The Hartree–Fock weight in triplet HNF⁺, from energy moments

HNF⁺ lies in the yz plane, with z pointing from N to F and H on the +y side. It has N–H = 1.07 Å, N–F = 1.23 Å and ∠HNF = 126°. Ĥ is the Coulomb Hamiltonian of 12 electrons (4 more are frozen) in 9 orbitals: 3a′² 4a′² 5a′² 1a″² 6a′² 7a′¹ 2a″¹ of Hartree–Fock (ROHF) in cc-pVDZ, and the 2 virtual combinations closest to the STO-3G space. Its rounded integrals define a finite-basis problem, not the continuum one. Energies are in mEh, with totals counted from E(ROHF) = −153.963 Eh. The spin-averaged Fock levels are 3a′ −2119 (75% on F), 4a′ −1458 (53% on N), 5a′ −1184 (53% on F), 1a″ −1115 (89% on F), 6a′ −1099 (85% on F), 7a′ −650 (84% on N), 2a″ −572 (90% on N), 8a′ 68 (45% on H) and 9a′ 223 (52% on N). Percentages are uncertified weights of orbitals on atoms and, below, of vectors in excitations i → a of the ROHF determinant (only the largest are listed).

ψ is the lowest of 1722 ³A″ states (in Cs), with energy E₀. Bound w = |⟨Φ|ψ⟩|², for the ROHF determinant Φ, from its Lanczos coefficients a_k (diagonal) and b_k, which encode its energy moments, and a sharp floor under the second level. Bounds are rounded outwards. Widths are taken from the printed bounds; other table entries, intermediate steps and diagnostics use unrounded values.

As exceptions, (V/D)², the share of the variance and the share of the slack come from the printed numbers.

The second ³A″ level (83% 6a′ → 7a′), rounded down, is β = 221. A verified Cholesky factorization of Ĥ − β plus a rank-one term proves that only ψ lies below it (this step needs the whole matrix, and is not timed below). So w is Φ's whole weight below 221. These are the heaviest excitations in ψ, each with the norm V and mean energy D of its part of ĤΦ, and the first-order weight (V/D)² (all uncertified):
excitation | coupling V | energy D | (V/D)² | weight in ψ
6a′ → 7a′ | 0 | – | 0 | 0.0051
5a′ 6a′ → 7a′ 9a′ | 90 | 1608 | 0.0031 | 0.0036
1a″ → 2a″ | 0 | – | 0 | 0.0036
5a′ 1a″ → 2a″ 9a′ | 96 | 1712 | 0.0031 | 0.0033
4a′ → 8a′ | 55 | 1097 | 0.0025 | 0.0030

Their V² make up 14% of the variance, b₁² = 385.47². With a₁ = 0, Cantelli's inequality gives w ≥ 221²/(221² + 385.47²) ≈ 0.247. Next, a₂ = 2290.99, so the Ritz values are 1145.495 ∓ √(1145.495² + 385.47²) = −63.12 and 2354.11. As E₀ is below the first, averaging (Ĥ − 2354.11)² in Φ gives w ≤ (385.47² + 2354.11²)/2417.23² ≈ 0.974 (Gauss). For the other side, the pivots of the Lanczos matrix minus β start from d₁ = −221, with d₂ = 2290.99 − 221 + 385.47²/221 = 2742.3. Closing the chain with a* = β + b₂²/d₂ = 221 + 935.98²/2742.3 = 540.5 makes β an eigenvalue, with the levels −132.5, 221 and 2742.9 (Gauss–Radau) and the lowest eigenvector (1, −0.3437, 0.4780). No spectrum with these moments has less weight below β (Chebyshev–Markov–Stieltjes), so w ≥ 1/(1 + 0.3437² + 0.4780²) ≈ 0.742.

Repeating this for 10 steps (17 ms to find a_k and b_k), the lowest levels also enclose E₀ (Lehmann, Ritz). The last column uses the uncertified w = 0.94587:
k | a_k | b_k | d_k | a* | E₀ ≥ | E₀ ≤ | w ≥ | w ≤ | width/(1 − w)
1 | 0 | 385 | −221 | −451 | −672.4 | 0 | 0.247 | 1 | 14
2 | 2291 | 936 | 2742 | 540 | −132.5 | −63.1 | 0.742 | 0.974 | 4.3
3 | 3095 | 1630 | 2554 | 1261 | −89.5 | −71.2 | 0.883 | 0.965 | 1.5
4 | 3895 | 2243 | 2634 | 2132 | −81.3 | −73.7 | 0.919 | 0.960 | 0.76
5 | 4758 | 2549 | 2627 | 2694 | −78.8 | −75.0 | 0.932 | 0.956 | 0.44
6 | 5768 | 3088 | 3073 | 3323 | −77.8 | −75.7 | 0.938 | 0.953 | 0.28
7 | 7021 | 3529 | 3699 | 3589 | −77.3 | −76.1 | 0.9418 | 0.9505 | 0.16
8 | 6539 | 3004 | 2950 | 3279 | −77.04 | −76.44 | 0.9436 | 0.9489 | 0.098
9 | 6170 | 2987 | 2891 | 3308 | −76.92 | −76.60 | 0.9445 | 0.9477 | 0.059
10 | 6357 | 3447 | 3050 | 4117 | −76.87 | −76.68 | 0.9450 | 0.9470 | 0.037

At k = 3, 77% of the slack is in the lower bound, whose spectrum puts 0.090 at 221. The true second level has 0.0056, and the heaviest excited levels have 0.0056 at 222 (83% 6a′ → 7a′), 0.0068 at 322 (42% 5a′ → 7a′) and 0.0017 at 752 (52% 6a′ → 9a′), uncertified. Lowering β to 72 or −17 would leave w ≥ 0.719 or 0.286. Knowing E₀ = −76.79 would give Eckart's w ≥ 221/297.79 ≈ 0.742, and Gordon's w ≤ 1/(1 + (76.79/385.47)²) ≈ 0.962, and then [0.918, 0.955] at k = 2, [0.937, 0.951] at k = 3 and [0.9424, 0.9482] at k = 4.

Varying ∠HNF, with new orbitals each time:
∠HNF | b₁ | a₂ | b₂ | β | w ≥ (Cantelli) | w at k = 2 | w later | heaviest excitation
90° | 394 | 2268 | 984 | 133 | 0.102 | [0.565, 0.973] | [0.9331, 0.9377] at k = 10 | 0.70% 6a′ → 7a′
120° | 386 | 2291 | 939 | 207 | 0.223 | [0.724, 0.974] | [0.9433, 0.9470] at k = 9 | 0.56% 6a′ → 7a′
126° | 385 | 2291 | 936 | 221 | 0.247 | [0.742, 0.974] | [0.9445, 0.9477] at k = 9 | 0.51% 6a′ → 7a′
140° | 386 | 2283 | 937 | 250 | 0.296 | [0.772, 0.974] | [0.9448, 0.9490] at k = 8 | 0.43% 4a′ → 8a′
160° | 387 | 2251 | 952 | 194 | 0.201 | [0.695, 0.973] | [0.9418, 0.9451] at k = 9 | 0.90% 4a′ → 8a′